Free energy of the spin-½ transverse-field Ising ferromagnet on the martini lattice at T = 2

The infinite martini lattice has sites A, B, C and D in each cell (x,y). The bonds are A–B, A–C, A–D(0,−1), B–C, B–D(−1,0), C–D and their translates, where a bare letter means cell 0. Each site has Pauli matrices X, Y, Z, and H is the sum of −XᵢXⱼ over bonds and −4 Zᵢ over sites. Bound f = −T ln tr e^(−H/T) per site.

Bounds are rounded outwards (lower ones down, upper ones up). Gaps and their scale Δ come from the printed numbers, and Δ is rounded up.

Cover the lattice with copies of a tile of N sites. The product of their Gibbs states gives Nf ≤ −T ln tr e^(−H_tile/T) + ⟨cut bonds⟩ (Gibbs–Bogoliubov). For a lower bound, put bonds related by H's symmetries in one class, and divide each coupling in the tile by the share of its class that the tiles keep. H is then the mean of that tiling's symmetric images, and as f is concave in H, Nf is at least the scaled tile's free energy.

The tile 1 = A, 2 = B, 3 = C, 4 = D has these levels.
even number of ↓: −16.275, −2.701, −1.397, 0, 0.724, 1.420, 2, 16.228
odd number of ↓: −10.407, −8.399, 1 − √65, −6.635, 6.109, 7.765, 1 + √65, 9.566
With them unrounded, the trace is e^(8.1373) + e^(5.204) + e^(4.20) + e^(3.53) + e^(3.32) + … ≈ 3739, and the cut bonds average zero, so f ≤ −4.1132. Scaling 3–4 by 3 makes the trace e^(8.383) + e^(5.91) + e^(4.55) + e^(3.77) + e^(2.51) + … ≈ 4904.9, so f ≥ −4.2490.

These are the bounds from the most compact tiles found, with times that leave out that search.
N | bonds kept | f ≥ | f ≤ | time
4 | 4 of 6 | −4.2490 | −4.1132 | 0.01 s
8 | 9 of 12 | −4.2016 | −4.1221 | 0.04 s

Now order the sites by y, then x, then letter. Give each a shield, a few earlier sites, and let h be its bonds to earlier sites plus its field. By strong subadditivity, f is at least the mean over sites of ⟨h⟩ − T[S(site and shield) − S(shield)]. Each term alone is at least −T ln λmax(R), where R is e^(−h/T) traced over the site.
A has the earlier neighbour D(0,−1), and R = 7.985. Its shield then grows by D(−1,0), D(1,−1), D(2,−1).
B has the earlier neighbours A, D(−1,0), and R has eigenvalues 7.524 (×2), 9.463 (×2). Its shield then grows by D(1,−1), D(2,−1).
C has the earlier neighbours B, A, and R has eigenvalues 7.524 (×2), 9.463 (×2). Its shield then grows by D(1,−1), D(−1,0).
D has the earlier neighbour C, and R = 7.985. Its shield then grows by D(1,−1), D(−1,0), D(2,−1).
So −(1/2) ln(7.985 × 9.463 × 9.463 × 7.985) gives f ≥ −4.33. The Markov entropy decomposition instead minimizes that mean over density matrices that agree wherever their images under H's symmetries overlap, with shields grown to k sites. Its gap to the best tiling's f ≤ −4.1221 is given relative to Δ = 2.77, the most that the best lower bound lets f lie below −T ln 2.
k | unknown averages | f ≥ | gap/Δ | time
1 | 21 | −4.1645 | 1.5% | 0.1 s
2 | 41 | −4.1541 | 1.2% | 0.1 s
3 | 137 | −4.1535 | 1.1% | 0.2 s
4 | 731 | −4.1529 | 1.1% | 2 s

These are some uncertified averages in the density matrices that attain those bounds, with a dash where none of them holds the sites.
average | k = 1 | k = 2 | k = 4
⟨XX⟩ on A, B | 0.194 | 0.181 | 0.178
⟨XX⟩ on A, D(0,−1) | 0.182 | 0.160 | 0.156
⟨Z⟩ on A | 0.919 | 0.924 | 0.925
⟨Z⟩ on D | 0.921 | 0.930 | 0.931
⟨XX⟩ on A, D(−1,0) | 0.245 | 0.056 | 0.043
⟨XX⟩ on D(0,−1), D(−1,0) | – | 0.047 | 0.014
⟨XX⟩ on C, D(1,−1) | – | 0.131 | 0.006

For comparison, the high-temperature series −T ln 2 − (35/4)T⁻¹ − (1/4)T⁻² + (707/24)T⁻³ is no bound. It is set beside the bounds on f here.
T | k = 3 ≥ | tiles ≤ | series
8 | −6.590 | −6.569 | −6.585
4 | −4.627 | −4.597 | −4.515
2 | −4.154 | −4.122 | −2.142
1 | −4.118 | −4.077 | 19.765
1/2 | −4.134 | −4.076 | 216.820